A lower bound worked in full for silylsilylene (H₃SiSiH), (4e, 4o)

The model geometry is Cs, with these bond lengths in Å: Si1–Si2 2.40; Si1–H1 1.53; Si2–H2, Si2–H4 1.50; Si2–H3 1.49. Angles: H3–Si2–Si1 119°, H2–Si2–Si1 108°, H1–Si1–Si2 93°. Dihedrals: H2–Si2–Si1–H1 −123°, H3–Si2–Si1–H1 0°. H is the Coulomb Hamiltonian of 4 electrons in the 4 natural orbitals of a ¹A′ CASSCF/def2-SVP solution, with 14 inner orbitals (11 a′, 3 a″) kept full.

Orbitals (Cs labels; main atomic weights):
1 (a′): σ(Si1–Si2); Si2 3p 35%, Si1 3p 34%
2 (a′): on Si1; Si1 3s 54%, Si1 3p 42%
3 (a″): Si1 3p
4 (a′): σ*(Si1–Si2); Si1 3p 44%, Si2 3p 22%, non-valence 12%

With E_pq = Σ_σ a†_pσ a_qσ, and leaving out the constant energy of the nuclei and inner orbitals, H = Σ h_pq E_pq + ½ Σ (pq|rs)(E_pq E_rs − δ_qr E_ps). The integrals below, rounded to whole millihartrees (mEh), define this finite model, whose lower bounds say nothing about the continuum. Those not related to them by permutation symmetry are zero.
h₁₁ = −1489, h₂₂ = −1352, h₃₃ = −1176, h₄₄ = −1011, h₁₂ = 98, h₁₄ = 83, h₂₄ = −43
(11|11) = 462, (22|22) = 423, (33|33) = 440, (44|44) = 385, (11|22) = 283, (11|33) = 295, (11|44) = 390, (22|33) = 406, (22|44) = 328, (33|44) = 322
(12|12) = 19, (13|13) = 14, (14|14) = 79, (23|23) = 91, (24|24) = 58, (34|34) = 16
(11|12) = 2, (11|14) = 18, (11|24) = 58, (12|14) = 31, (12|22) = −28, (12|24) = −5, (12|33) = −33, (12|44) = −1, (13|23) = −23, (13|34) = −11, (14|22) = −54, (14|24) = 15, (14|33) = −61, (14|44) = 9, (22|24) = −39, (23|34) = 2, (24|33) = −21, (24|44) = 21

Enclose its lowest singlet energy E by a trial state and a certificate short enough to check.

Energy bounds are rounded outwards (lower ones down, upper ones up), and floors on eigenvalues and the certificate's constant are rounded down. Gaps come from the printed energies.

The determinant Φ with occupations |2200⟩ has E₀ = 2h₁₁ + 2h₂₂ + (11|11) + (22|22) + 4(11|22) − 2(12|12) = −3703. These orthogonal functions have its spin:
E₃₂²Φ/2, with coupling to Φ (23|23) = 91, lies −2h₂₂ + 2h₃₃ − (22|22) + (33|33) − 4(11|22) + 4(11|33) + 2(12|12) − 2(13|13) = 427 above it
E₄₁²Φ/2, with coupling to Φ (14|14) = 79, lies −2h₁₁ + 2h₄₄ − (11|11) + (44|44) − 4(11|22) + 4(22|44) + 2(12|12) − 2(24|24) = 981 above it
E₄₂²Φ/2, with coupling to Φ (24|24) = 58
E₄₁E₄₂Φ, with squared norm 2 and coupling to Φ 2(14|24) = 30
E₃₁E₃₂Φ, with squared norm 2 and coupling to Φ 2(13|23) = −46
On Φ and these, H − E₀ has the lower triangle [0; 91, 427; 79, 0, 981; 58, 16, 19, 952; 30, 0, −106, −166, 1652; −46, −114, 0, 0, 32, 1098]. The coefficients 1, −0.19, −0.08, −0.06, −0.03, 0.02 give E ≤ −3703 − 30.5049/1.0487 ≤ −3732.08. Full CI, which is numerically exact, gives E ≤ −3732.631, so the correlation energy E₀ − E is 29.631 mEh.

On 4 electrons, H is a sum over pairs of K = (h + h′)/3 + v, where h and h′ act on the pair's two electrons and v is their repulsion. A singlet has on average 3 singlet and 3 triplet pairs. Each costs at least K's lowest eigenvalue for its spin (the D condition). The normalized pair 11 has 2×(−1489)/3 + 462 = −530.7, and 12 has (−1489 − 1352)/3 + 283 ± 19. Here are K's blocks, as rounded lower triangles, each with a floor on its eigenvalues that was proved by exact elimination.
Singlet 11, 12, 14, 22, 24, 33, 44: [−530.7; 49.0, −645.0; 64.6, 74.7, −364.3; 19.0, 6.6, −7.1, −478.3; 43.8, −31.3, 46.7, −75.4, −401.7; 14.0, −32.5, −15.6, 91.0, 2.8, −344.0; 79.0, 21.2, 51.9, 58.0, 9.4, 16.0, −289.0] ≥ −683.8
Singlet 13, 23, 34: [−579.3; −23.3, −345.7; −44.3, −33.3, −391.0] ≥ −593.0
Triplet 12, 14, 24: [−683.0; 12.7, −522.3; 21.3, 16.7, −517.7] ≥ −686.4
Triplet 13, 23, 34: [−607.3; 22.7, −527.7; 22.3, 37.3, −423.0] ≥ −614.2
So E ≥ −3×683.8 − 3×686.4 = −4110.6, a gap of 1276% of the correlation energy.

Holes give the Q condition. The full shell has the Fock elements F₁₁ = −1489 + 462 + 2×283 − 19 + 2×295 − 14 + 2×390 − 79 = 797, F₂₂ = −1352 + 423 + 2×283 − 19 + 2×406 − 91 + 2×328 − 58 = 937, F₃₃ = −1176 + 440 + 2×295 − 14 + 2×406 − 91 + 2×322 − 16 = 1189, F₄₄ = −1011 + 385 + 2×390 − 79 + 2×328 − 58 + 2×322 − 16 = 1301, F₁₂ = 12, F₁₄ = −104 and F₂₄ = −20, and the energy tr(h + F) = −804. Its 4 holes have −F for h and the same repulsion, and form 3 singlet and 3 triplet pairs.
Singlet 11, 12, 14, 22, 24, 33, 44: [−69.3; −2.8, −276.0; 74.5, 95.7, −230.3; 19.0, −45.3, −7.1, −201.7; 43.8, −24.3, 10.0, −45.7, −360.0; 14.0, −32.5, −15.6, 91.0, 2.8, −352.7; 79.0, 21.2, 61.8, 58.0, 39.1, 16.0, −482.3] ≥ −526.3
Singlet 13, 23, 34: [−353.0; −60.0, −211.7; −37.3, −12.3, −492.0] ≥ −504.0
Triplet 12, 14, 24: [−314.0; 33.7, −388.3; 14.3, −20.0, −476.0] ≥ −483.2
Triplet 13, 23, 34: [−381.0; −14.0, −393.7; 15.3, 16.3, −524.0] ≥ −528.0
So E ≥ −804 − 3×526.3 − 3×528.0 = −3966.9, a gap of 791%.

Subtracting squares first does better. Let γ_pq = ⟨E_pq⟩ and Γ_pq,rs = Σ_στ ⟨a†_pσ a†_qτ a_sτ a_rσ⟩ = Γ_qp,sr = Γ_rs,pq in a real state, so that ⟨H⟩ = Σ h_pq γ_pq + ½ Σ (pr|qs) Γ_pq,rs. ‖B‖² is ⟨B†B⟩ summed over any spin components, P†_pq = a†_p↑a†_q↓ + a†_q↑a†_p↓ (one term if p = q), and σ_pq = a†_p σ a_q with Pauli's matrices.
s₁ = ‖P†₂₂ + 0.21P†₃₃ + 0.08P†₁₁ + 0.08P†₄₄‖² = 1.0569 − 0.0064γ₁₁ − γ₂₂ − 0.0441γ₃₃ − 0.0064γ₄₄ + 0.0032Γ₁₁,₁₁ + 0.5Γ₂₂,₂₂ + 0.02205Γ₃₃,₃₃ + 0.0032Γ₄₄,₄₄ + 0.08Γ₁₁,₂₂ + 0.0168Γ₁₁,₃₃ + 0.0064Γ₁₁,₄₄ + 0.21Γ₂₂,₃₃ + 0.08Γ₂₂,₄₄ + 0.0168Γ₃₃,₄₄
s₂ = ‖P†₁₁ + 0.34P†₂₄ + 0.25P†₁₂ + 0.11P†₄₄‖² = 1.3683 − 1.0625γ₁₁ − 0.1781γ₂₂ − 0.1277γ₄₄ − 0.5γ₁₂ − 0.17γ₁₄ − 0.0748γ₂₄ + 0.5Γ₁₁,₁₁ + 0.0625Γ₁₂,₁₂ + 0.0625Γ₁₂,₂₁ + 0.1156Γ₂₄,₂₄ + 0.1156Γ₂₄,₄₂ + 0.00605Γ₄₄,₄₄ + 0.5Γ₁₁,₁₂ + 0.68Γ₁₁,₂₄ + 0.11Γ₁₁,₄₄ + 0.17Γ₁₂,₂₄ + 0.17Γ₁₂,₄₂ + 0.055Γ₁₂,₄₄ + 0.0748Γ₂₄,₄₄
s₃ = ‖σ₁₂ − 0.49σ₂₂ − 0.37σ₁₄‖² = 3.7203γ₂₂ + 0.4107γ₄₄ − 2.22γ₂₄ − 2Γ₁₂,₁₂ − Γ₁₂,₂₁ − 0.2738Γ₁₄,₁₄ − 0.1369Γ₁₄,₄₁ − 0.7203Γ₂₂,₂₂ + 1.48Γ₁₂,₁₄ + 2.94Γ₁₂,₂₂ − 0.7252Γ₁₂,₂₄ + 0.74Γ₁₂,₄₁ − 0.3626Γ₁₂,₄₂
s₄ = ‖P†₂₂ − 0.77P†₁₂ + 0.25P†₃₃ − 0.18P†₁₄‖² = 2.3131 − 0.6253γ₁₁ − 1.5929γ₂₂ − 0.0625γ₃₃ − 0.0324γ₄₄ + 1.54γ₁₂ − 0.2772γ₂₄ + 0.5929Γ₁₂,₁₂ + 0.5929Γ₁₂,₂₁ + 0.0324Γ₁₄,₁₄ + 0.0324Γ₁₄,₄₁ + 0.5Γ₂₂,₂₂ + 0.03125Γ₃₃,₃₃ + 0.2772Γ₁₂,₁₄ − 1.54Γ₁₂,₂₂ − 0.385Γ₁₂,₃₃ + 0.2772Γ₁₂,₄₁ − 0.36Γ₁₄,₂₂ − 0.09Γ₁₄,₃₃ + 0.25Γ₂₂,₃₃
s₅ = ‖E₂₄ + 0.43E₁₁ − 0.41E₂₂ − 0.31E₃₃‖² = 0.1849γ₁₁ + 0.1681γ₂₂ + 0.0961γ₃₃ + γ₄₄ − 0.82γ₂₄ + 0.1849Γ₁₁,₁₁ − 0.3526Γ₁₂,₁₂ − 0.2666Γ₁₃,₁₃ + 0.1681Γ₂₂,₂₂ + 0.2542Γ₂₃,₂₃ + Γ₂₄,₄₂ + 0.0961Γ₃₃,₃₃ + 0.86Γ₁₂,₁₄ − 0.82Γ₂₂,₂₄ − 0.62Γ₂₃,₄₃
s₆ = ‖P†₁₄ + 0.98P†₁₁ + 0.12P†₄₄‖² = 2.9748 − 1.9604γ₁₁ − 1.0144γ₄₄ − 2.2γ₁₄ + 0.4802Γ₁₁,₁₁ + Γ₁₄,₁₄ + Γ₁₄,₄₁ + 0.0072Γ₄₄,₄₄ + 1.96Γ₁₁,₁₄ + 0.1176Γ₁₁,₄₄ + 0.24Γ₁₄,₄₄
s₇ = ‖σ₂₂ + 0.66σ₂₄‖² = 3γ₂₂ + 1.3068γ₄₄ + 3.96γ₂₄ − 3Γ₂₂,₂₂ − 0.8712Γ₂₄,₂₄ − 0.4356Γ₂₄,₄₂ − 3.96Γ₂₂,₂₄
s₈ = ‖σ₄₄‖² = 3γ₄₄ − 3Γ₄₄,₄₄
s₉ = ‖P†₁₄ + 0.58P†₂₂ + 0.54P†₁₂ + 0.08P†₃₃‖² = 2.926 − 1.2916γ₁₁ − 0.628γ₂₂ − 0.0064γ₃₃ − γ₄₄ − 0.6264γ₁₂ − 1.08γ₂₄ + 0.2916Γ₁₂,₁₂ + 0.2916Γ₁₂,₂₁ + Γ₁₄,₁₄ + Γ₁₄,₄₁ + 0.1682Γ₂₂,₂₂ + 0.0032Γ₃₃,₃₃ + 1.08Γ₁₂,₁₄ + 0.6264Γ₁₂,₂₂ + 0.0864Γ₁₂,₃₃ + 1.08Γ₁₂,₄₁ + 1.16Γ₁₄,₂₂ + 0.16Γ₁₄,₃₃ + 0.0464Γ₂₂,₃₃
s₁₀ = ‖E₂₃ − 0.78E₁₃ + 0.23E₃₂‖² = 0.0529γ₂₂ + 1.6084γ₃₃ + 0.6084Γ₁₃,₃₁ + 1.0529Γ₂₃,₃₂ − 0.3588Γ₁₂,₃₃ − 1.56Γ₁₃,₃₂ + 0.46Γ₂₂,₃₃

In ⟨H⟩ − 146s₁ − 83s₂ − 34.3s₃ − 81s₄ − 31s₅ − 68s₆ − 14.9s₇ − 71.1s₈ − 11s₉ − 25s₁₀, these coefficients change:
constant: −1.0569×146 − 1.3683×83 − 2.3131×81 − 2.9748×68 − 2.926×11 ≥ −689.71
γ₁₁: −1489 + 0.0064×146 + 1.0625×83 + 0.6253×81 − 0.1849×31 + 1.9604×68 + 1.2916×11 ≈ −1207.45
γ₂₂: −1352 + 146 + 0.1781×83 − 3.7203×34.3 + 1.5929×81 − 0.1681×31 − 3×14.9 + 0.628×11 − 0.0529×25 ≈ −1234.12
γ₃₃: −1176 + 0.0441×146 + 0.0625×81 − 0.0961×31 + 0.0064×11 − 1.6084×25 ≈ −1207.62
γ₄₄: −1011 + 0.0064×146 + 0.1277×83 − 0.4107×34.3 + 0.0324×81 − 31 + 1.0144×68 − 1.3068×14.9 − 3×71.1 + 11 ≈ −1194.72
γ₁₂: 196 + 0.5×83 − 1.54×81 + 0.6264×11 ≈ 119.65
γ₁₄: 166 + 0.17×83 + 2.2×68 = 329.71
γ₂₄: −86 + 0.0748×83 + 2.22×34.3 + 0.2772×81 + 0.82×31 − 3.96×14.9 + 1.08×11 ≈ −2.9
Γ₁₁,₁₁: 231 − 0.0032×146 − 0.5×83 − 0.1849×31 − 0.4802×68 ≈ 150.65
Γ₁₂,₁₂: 283 − 0.0625×83 + 2×34.3 − 0.5929×81 + 0.3526×31 − 0.2916×11 ≈ 306.11
Γ₁₂,₂₁: 19 − 0.0625×83 + 34.3 − 0.5929×81 − 0.2916×11 = −3.12
Γ₁₃,₁₃: 295 + 0.2666×31 ≈ 303.26
Γ₁₃,₃₁: 14 − 0.6084×25 = −1.21
Γ₁₄,₁₄: 390 + 0.2738×34.3 − 0.0324×81 − 68 − 11 ≈ 317.77
Γ₁₄,₄₁: 79 + 0.1369×34.3 − 0.0324×81 − 68 − 11 ≈ 2.07
Γ₂₂,₂₂: 211.5 − 0.5×146 + 0.7203×34.3 − 0.5×81 − 0.1681×31 + 3×14.9 − 0.1682×11 ≈ 160.34
Γ₂₃,₂₃: 406 − 0.2542×31 ≈ 398.12
Γ₂₃,₃₂: 91 − 1.0529×25 ≈ 64.68
Γ₂₄,₂₄: 328 − 0.1156×83 + 0.8712×14.9 ≈ 331.39
Γ₂₄,₄₂: 58 − 0.1156×83 − 31 + 0.4356×14.9 ≈ 23.9
Γ₃₃,₃₃: 220 − 0.02205×146 − 0.03125×81 − 0.0961×31 − 0.0032×11 ≈ 211.24
Γ₄₄,₄₄: 192.5 − 0.0032×146 − 0.00605×83 − 0.0072×68 + 3×71.1 ≈ 404.34
Γ₁₁,₁₂: 4 − 0.5×83 = −37.5
Γ₁₁,₁₄: 36 − 1.96×68 = −97.28
Γ₁₁,₂₂: 19 − 0.08×146 = 7.32
Γ₁₁,₂₄: 62 − 0.68×83 = 5.56
Γ₁₁,₃₃: 14 − 0.0168×146 ≈ 11.55
Γ₁₁,₄₄: 79 − 0.0064×146 − 0.11×83 − 0.1176×68 ≈ 60.94
Γ₁₂,₁₄: 116 − 1.48×34.3 − 0.2772×81 − 0.86×31 − 1.08×11 ≈ 4.24
Γ₁₂,₂₂: −56 − 2.94×34.3 + 1.54×81 − 0.6264×11 ≈ −38.99
Γ₁₂,₂₄: −10 − 0.17×83 + 0.7252×34.3 ≈ 0.76
Γ₁₂,₃₃: −46 + 0.385×81 − 0.0864×11 + 0.3588×25 ≈ −6.8
Γ₁₂,₄₁: 62 − 0.74×34.3 − 0.2772×81 − 1.08×11 ≈ 2.28
Γ₁₂,₄₂: −108 − 0.17×83 + 0.3626×34.3 ≈ −109.67
Γ₁₂,₄₄: 30 − 0.055×83 ≈ 25.44
Γ₁₃,₃₂: −46 + 1.56×25 = −7
Γ₁₄,₂₂: −10 + 0.36×81 − 1.16×11 = 6.4
Γ₁₄,₃₃: −22 + 0.09×81 − 0.16×11 = −16.47
Γ₁₄,₄₄: 18 − 0.24×68 = 1.68
Γ₂₂,₂₄: −78 + 0.82×31 + 3.96×14.9 ≈ 6.42
Γ₂₂,₃₃: 91 − 0.21×146 − 0.25×81 − 0.0464×11 − 0.46×25 ≈ 28.08
Γ₂₂,₄₄: 58 − 0.08×146 = 46.32
Γ₂₃,₄₃: −42 + 0.62×31 = −22.78
Γ₂₄,₄₄: 42 − 0.0748×83 ≈ 35.79
Γ₃₃,₄₄: 16 − 0.0168×146 ≈ 13.55
Sharing each, unrounded, among its equal moments gives new integrals, and a new K.
Singlet 11, 12, 14, 22, 24, 33, 44: [−503.67; 1.69, −510.87; 8.93, 2.78, −480.88; 7.32, 0.63, 4.53, −502.06; 3.93, 0.50, 33.94, 3.86, −454.33; 11.55, −4.81, −11.65, 28.08, 2.83, −382.61; 60.94, 17.99, 78.90, 46.32, 24.63, 13.55, 12.20] ≥ −511.96
Singlet 13, 23, 34: [−502.97; −16.56, −351.12; −17.05, −9.87, −462.78] ≥ −511.48
Triplet 12, 14, 24: [−504.63; 0.50, −485.03; 0.27, 3.94, −502.12] ≥ −504.66
Triplet 13, 23, 34: [−500.55; −9.56, −480.47; −4.95, 13.87, −494.78] ≥ −504.53
So E ≥ −689.71 − 3×511.96 − 3×504.66 = −3739.57, a gap of 23%, and with the short trial state −3739.57 ≤ E ≤ −3732.08.

What each square buys, with the weights optimized afresh each time:
square | E ≥ with those up to it | E ≥ with all but it
s₁ | −3932.6 | −3764.8
s₂ | −3874.2 | −3787.0
s₃ | −3859.3 | −3832.6
s₄ | −3836.6 | −3822.4
s₅ | −3807.0 | −3757.5
s₆ | −3781.1 | −3794.6
s₇ | −3764.8 | −3768.4
s₈ | −3746.5 | −3760.6
s₉ | −3744.6 | −3745.1
s₁₀ | −3738.8 | −3744.6

A semidefinite program over all squares of aa, a†a† and a†a (DQG) certifies −3733.132 (a gap of 1.7%, in 0.04 s). Adding T1 and T2′, the sums of two squares of cubic operators whose three-electron terms cancel, gives −3732.632 (exact but for rounding).